Frustrating spins 1/2 on a polyhedron of 4 triangles, 5 quadrilaterals and 2 pentagons

All 12 sites have spin s = 1/2. H = Σ J Sᵢ·Sⱼ over 21 bonds:
J = 1 on the path 1–2–…–12, 1–6, 1–12, 2–11, 3–6, 5–8, 7–12, 9–12
J = x on 3–5, 4–10, 9–11
As x rises from 0, bound the first point x* at which the ground state's total spin changes.

Bounds are rounded outwards (lower ones down, upper ones up), and the intercepts and slopes of the states' lines are rounded up. Percentages come from the printed bounds.

Write H = A + xB. For x ≤ 0, Lieb–Mattis applies to the sublattices {1,3,5,7,9,11} and {2,4,6,8,10,12}, of spins 6×1/2 = 3 and 6×1/2 = 3, so S = 0. Let E be the lowest energy with S = 0, and F that of the other 6 sectors. Certified diagonalization (<0.1 s) gives, at x = 0:
S | multiplets | energy ≥ | slope ⟨B⟩ ≤
0 | 132 | −6.962 | 0.580
1 | 297 | −6.390 | 0.595
2 | 275 | −5.281 | 0.636
3 | 154 | −3.640 | 0.683
The 3 sectors left out have energy ≥ −1.470.

Split B into solvable pieces:
  S₃·S₅ ≥ −(1/2)×(1/2 + 1) = −0.75; likewise S₉·S₁₁
  S₄·S₁₀ ≥ −(1/2)×(1/2 + 1) = −0.75
So B ≥ −2×0.75 − 0.75 = −2.25. By Weyl, F ≥ −6.39 − 2.25x while E's state at x = 0 gives E ≤ −6.961 + 0.58x, so x* ≥ 0.571/2.83 ≥ 0.201.

E and F are concave, so they lie above their chords and below their states' lines ⟨A⟩ + x⟨B⟩. The spin holds while one of E's lines is under F's chords, and has changed once one of F's lines is under E's chords. A coarse scan first finds the spin changed at x = 5, so start there.
x = 5: E ≥ −13.73 with line −2.925 − 2.16x, and F ≥ −13.796 (S = 1) with line −2.627 − 2.233x.
  −6.961 + 0.58x minus F's chord is −0.571 at 0 and 9.735 at 5, so x* ≥ 5×0.571/10.306 ≥ 0.27.
  −2.627 − 2.233x minus E's chord is 4.335 at 0 and −0.062 at 5, so x* ≤ 5×4.335/4.397 ≤ 4.93.
x = 3: E ≥ −9.557 with line −3.667 − 1.963x, and F ≥ −9.348 (S = 1) with line −2.722 − 2.208x.
  −6.961 + 0.58x minus F's chord is −0.571 at 0 and 4.127 at 3, so x* ≥ 3×0.571/4.698 ≥ 0.36.
  −2.627 − 2.233x minus E's chord is 0.231 at 3 and −0.062 at 5, so x* ≤ 3 + 2×0.231/0.293 ≤ 4.58.
x = 2: E ≥ −7.716 with line −4.328 − 1.693x, and F ≥ −7.164 (S = 1) with line −2.898 − 2.132x.
  −6.961 + 0.58x minus F's chord is −0.571 at 0 and 1.363 at 2, so x* ≥ 2×0.571/1.934 ≥ 0.59.
x = 1: E ≥ −6.445 with line −6.878 + 0.434x, and F ≥ −5.897 (S = 1) with line −5.467 − 0.429x.
  [0, 1] is safe: at worst, where two of E's lines meet at 0.083/0.146, −6.631 < −6.110.
  [1, 2] is safe: at worst, where two of E's lines meet at 2.55/2.127, −6.357 < −6.149.
  [2, 3] is safe: at worst, at 3, −9.556 < −9.348.
  −2.925 − 2.16x minus F's chord is −0.057 at 3 and 0.071 at 5, so x* ≥ 3 + 2×0.057/0.128 ≥ 3.89.
x = 4.2: E ≥ −12.0175 with line −3.1352 − 2.1148x, and F ≥ −12.0107 (S = 1) with line −2.6547 − 2.2275x.
  [3, 4.2] is safe: at worst, at 4.2, −12.017 < −12.011.
  −3.1352 − 2.1148x minus F's chord is −0.00666 at 4.2 and 0.0868 at 5, so x* ≥ 4.2 + 0.8×0.00666/0.09346 ≥ 4.257.
  −2.6547 − 2.2275x minus E's chord is 0.0073 at 4.2 and −0.0622 at 5, so x* ≤ 4.2 + 0.8×0.0073/0.0695 ≤ 4.285.
x = 4.3: E ≥ −12.2293 with line −3.104 − 2.1221x, and F ≥ −12.2335 (S = 1) with line −2.6508 − 2.2285x.
  −3.1352 − 2.1148x minus F's chord is −0.00666 at 4.2 and 0.00466 at 4.3, so x* ≥ 4.2 + 0.1×0.00666/0.01132 ≥ 4.2588.
  −2.6508 − 2.2285x minus E's chord is 0.007 at 4.2 and −0.00405 at 4.3, so x* ≤ 4.2 + 0.1×0.007/0.01105 ≤ 4.2634.

So 4.2588 ≤ x* ≤ 4.2634. The width is 0.11% of the lower end, and Weyl's bound reached 4.7% of that end. Classical spins start to cant near 0.600. Further diagonalization finds a ground state with S = 1 at x = 4.28, 5 and 10.